Building a superpotential for a harmonic trap with a Gaussian plug, one function at a time

In the continuum in three dimensions, H = −½∇² + V(r) (ħ = 1, unit mass), with V(r) = r²/2 + 20e^(−0.5r²). Bound the lowest level E with ℓ = 0 and with ℓ = 1 by factorizing H. Errors are relative to the kinetic energy.

Bounds are rounded outwards (lower ones down, upper ones up). Errors come from the printed numbers, unless stated otherwise.

For ℓ = 0 and any φ(r), let A = d/dr − 1/r + φ. On reduced radial functions H = ½A†A + L, where L = V + ½(φ′ + 2φ/r − φ²), so E ≥ inf L (Barta), as A†A ≥ 0. If the solution of Au = 0 has a finite norm and energy, it gives the upper bound ⟨L⟩. Maximizing inf L is a convex problem. Of 33 candidate terms, each step adds the one that does best and can be rounded and proved in interval arithmetic, with near ties going to the shorter formula. A few of the others, picked by rank, are compared with it, using unrounded and uncertified optima. The tables give each step's bounds, L at a few radii, and the time to round and prove the lower bound. Errors are measured from the middle of the node count's interval.

1. Alone, r leaves an error of 176%. Using r/√(100 + r²) instead would make it about the same, and using r/(100 + r²) instead would make it about the same. With φ = 0.2r, L = 0.3 + 0.48r² + 20e^(−0.5r²) ≥ 4.17, tightest at r ≈ 2.5. Here u = r exp(−0.1r²).
2. Adding r e^(−0.25r²) removes 90% of the error. That gain would be 54% as large with r e^(−0.5r), under 1% with e^(−2r) and under 1% with a constant. With φ = 0.77r − 2.92r e^(−0.25r²), L = 1.155 + 0.20355r² − 4.38e^(−0.25r²) + 2.9784r²e^(−0.25r²) + 20e^(−0.5r²) − 4.2632r²e^(−0.5r²) ≥ 5.076, tightest at r ≈ 2.2 and 3.6. Here u = r exp(−0.385r² − 5.84e^(−0.25r²)).
3. Adding r e^(−2r) removes 47% of the error. That gain would be 60% as large with r/(25 + r²), 2.9% with a constant and under 1% with 1/r. With φ = 0.75r − 2.6r e^(−0.25r²) − 8r e^(−2r), L = 1.125 + 0.21875r² − 3.9e^(−0.25r²) + 2.6r²e^(−0.25r²) − 12e^(−2r) + 8r e^(−2r) + 6r²e^(−2r) + 20e^(−0.5r²) − 3.38r²e^(−0.5r²) − 20.8r²e^(−r(2 + 0.25r)) − 32r²e^(−4r) ≥ 5.126, tightest at r ≈ 2.2 and 3.3.
4. Adding e^(−2r) removes 76% of the error. That gain would be 95% as large with r e^(−4r²). With φ = 0.716r − 2.15r e^(−0.25r²) − 22.2r e^(−2r) + 6.1e^(−2r), φ′ = 0.716 + 1.075(r² − 2)e^(−0.25r²) + 22.2(2r − 1)e^(−2r) − 12.2e^(−2r) and L ≥ 5.169, tightest at r ≈ 2.1 and 2.9.
5. Adding 1/(0.5 + r) removes 80% of the error. That gain would be 99% as large with e^(−0.2r). With φ = 0.96r − 0.9r e^(−0.25r²) − 27r e^(−2r) + 24.12e^(−2r) − 3.89/(0.5 + r), φ′ = 0.96 + 0.45(r² − 2)e^(−0.25r²) + (54r − 27)e^(−2r) − 48.24e^(−2r) + 3.89/(0.5 + r)² and L ≥ 5.1796, tightest at r ≈ 1.6, 2.4 and 3.2.

A validated node count gives 5.182235 < E < 5.182236, with a kinetic energy near 0.576.
step | lower | error | upper | error | L(1) | L(2.1) | L(2.6) | L(3) | L(4) | time
1 | 4.17 | 176% | 6.96 | 309% | 12.91 | 4.62 | 4.23 | 4.84 | 7.99 | 9 ms
2 | 5.076 | 18% | 5.213 | 5.3% | 9.812 | 5.092 | 5.138 | 5.147 | 5.188 | 50 ms
3 | 5.126 | 9.8% | 5.1893 | 1.2% | 7.904 | 5.144 | 5.153 | 5.146 | 5.341 | 0.1 s
4 | 5.169 | 2.3% | 5.18290 | 0.12% | 5.188 | 5.170 | 5.176 | 5.170 | 5.608 | 0.2 s
5 | 5.1796 | 0.46% | 5.1841 | 0.32% | 5.9284 | 5.1822 | 5.1801 | 5.1803 | 5.2330 | 0.2 s

Refitting without one term multiplies the final unrounded error by 25 (r), 29 (r e^(−0.25r²)), 42 (r e^(−2r)), 7.9 (e^(−2r)) and 5.1 (1/(0.5 + r)). At step 5 the dual optimum (uncertified), the lowest-energy distribution that these terms can't rule out, puts probabilities 0.08, 0.63 and 0.29 at r ≈ 1.61, 2.38 and 3.22. Its ⟨r⟩ ≈ 2.56 and ⟨V⟩ ≈ 4.60 compare with the true 2.56 and 4.61.

For ℓ = 1, L = V + ½(φ′ + 4φ/r − φ²).

1. Alone, r leaves an error of 114%. Using r/√(100 + r²) instead would make it about the same, and using r/(100 + r²) instead would make it about the same. With φ = 0.4r, L = 1 + 0.42r² + 20e^(−0.5r²) ≥ 4.502, tightest at r ≈ 2.5. Here u = r² exp(−0.2r²).
2. Adding r e^(−0.25r²) removes 90% of the error. That gain would be 52% as large with r e^(−0.5r). With φ = 0.82r − 2.53r e^(−0.25r²), L = 2.05 + 0.1638r² − 6.325e^(−0.25r²) + 2.7071r²e^(−0.25r²) + 20e^(−0.5r²) − 3.20045r²e^(−0.5r²) ≥ 5.262, tightest at r ≈ 2.2 and 3.6. Here u = r² exp(−0.41r² − 5.06e^(−0.25r²)).
3. Adding r e^(−2r) removes 32% of the error. That gain would be about as large with r/(25 + r²). With φ = 0.81r − 2.35r e^(−0.25r²) − 4.3r e^(−2r), L = 2.025 + 0.17195r² − 5.875e^(−0.25r²) + 2.491r²e^(−0.25r²) − 10.75e^(−2r) + 4.3r e^(−2r) + 3.483r²e^(−2r) + 20e^(−0.5r²) − 2.76125r²e^(−0.5r²) − 10.105r²e^(−r(2 + 0.25r)) − 9.245r²e^(−4r) ≥ 5.29, tightest at r ≈ 2.3 and 3.5.

A validated node count gives 5.34990 < E < 5.34991, with a kinetic energy near 0.745.
step | lower | error | upper | error | L(1) | L(2.1) | L(2.6) | L(3.1) | L(4) | time
1 | 4.502 | 114% | 6.259 | 122% | 13.551 | 5.057 | 4.520 | 5.200 | 7.727 | 8 ms
2 | 5.262 | 12% | 5.365 | 2.0% | 9.586 | 5.285 | 5.311 | 5.318 | 5.338 | 40 ms
3 | 5.29 | 8.0% | 5.3574 | 1.0% | 8.381 | 5.316 | 5.317 | 5.313 | 5.410 | 0.1 s

These factorizations alone put the excitation energy between 0.107 and 0.178.